Gap of a frustration-free condensate with 3 modes

N bosons with annihilators a, b, c have the Hamiltonian H/N, where H = B₁†B₁ + 2B₂†B₂ + 2B₃†B₃ + B₄†B₄ + 3B₅†B₅ and
B₁ = a² − 2ab
B₂ = a² − 2ac
B₃ = ab − 2c²
B₄ = ac − 2bc
B₅ = bc − c²
Bound the least nonzero level Δ as N → ∞.

All bounds are rounded outwards (lower ones down, upper ones up). The percentage width comes from the printed bounds.

H is a sum of positive terms hᵢⱼ, one for each pair of particles. On monomials in the creation operators it acts by differentiation, and is an integer matrix. Two particles: H = [[6,−2,−4,0,0], [−4,6,0,0,−8], [−8,0,9,−2,0], [0,0,−2,7,−6], [0,−4,0,−3,22]] on a²,ab,ac,bc,c²; and H = 0 on any other pair. So a pair term has norm at most 24.762.

Upper bounds. A condensate φ on which every B vanishes has zero energy. Move one boson to an eigenvector of the weighted sum of ∇B∇Bᵀ/|φ|². That state is an eigenstate of H/N up to an error of order 1/√N, so each nonzero eigenvalue x is at least Δ. For example, by amplitudes a:b:c,
0:1:0 has [[6,0,0], [0,0,0], [0,0,7]], x(x − 6)(x − 7) = 0, so Δ ≤ 6.
2:1:1 has [[15,−6,−24], [−6,31,−19], [−24,−19,67]]/6, x(6x² − 113x + 429) = 0, so Δ ≤ 5.2726.

Lower bounds. H² sums products of pair terms that coincide (≥ 0), share one particle (T) or are disjoint (R ≥ 0). If T + tR ≥ κH for n particles and some fixed t, averaging over the n-subsets of N particles gives T + tR(n − 3)/(N − 3) ≥ κH(N − 2)/(n − 2). For large N the left side is at most H², so Δ ≥ κ/(n − 2). For n = 3, κ is the least generalized eigenvalue away from the zero mode. On the class of connected states on which H acts:
a³,a²b,a²c,ab²,abc,ac²,b²c,bc²,c³: H = [[18,−4,−8,0,0,0,0,0,0], [−12,18,0,−4,−4,−8,0,0,0], [−24,0,24,0,−4,−8,0,0,0], [0,−4,0,12,0,0,0,−8,0], [0,−8,−8,0,22,−6,−4,0,−24], [0,−8,−8,0,−3,40,0,−4,0], [0,0,0,0,−2,0,14,−6,0], [0,0,0,−8,0,−4,−6,36,−18], [0,0,0,0,−4,0,0,−6,66]], T = [[336,−96,−216,16,40,80,0,0,0], [−288,256,160,−72,−100,−216,0,48,96], [−648,160,554,0,−104,−380,16,16,48], [48,−72,0,72,0,64,0,−160,144], [240,−200,−208,0,406,−102,−80,132,−1440], [240,−216,−380,64,−51,994,36,−240,108], [0,0,16,0,−40,36,98,−126,156], [0,48,16,−160,66,−240,−126,844,−1314], [0,32,16,48,−240,36,52,−438,2958]], κ = 0.4306
So Δ ≥ 0.430.

Lower bounds on Δ as n grows. Knabe's version uses only the n-particle gap ε and the pair term's norm, and the other columns are κ/(n − 2):
n | largest matrix | gap ε of H ≥ | Knabe (ε − 24.762)/(n − 2) | t = 0 | t = 1 | t = 100 | seconds
3 | 9 | 8.195 | none | 0.430 | 0.430 | 0.430 | 0.02
4 | 14 | 11.7 | none | 0.786 | 1.36 | 3.91 | 0.02
5 | 20 | 15.89 | none | 1.04 | 2.07 | 4.80 | 0.03
7 | 35 | 26.2 | 0.2876 | 1.37 | 3.17 | 5.227 | 0.03
10 | 65 | 43.6 | 2.35 | 1.66 | 4.16 | 5.257 | 0.04
15 | 135 | 70.56 | 3.52 | 1.90 | 4.64 | 5.2640 | 0.09
25 | 350 | 123.5 | 4.29 | 2.11 | 4.92 | 5.2679 | 0.6

So 5.2679 ≤ Δ ≤ 5.2726, a width of 0.089% of the upper bound. A worst state (uncertified) at n = 25, t = 100 has mean composition 65:19:16%, against 67:17:17% (100% in all before rounding) for the best condensate above.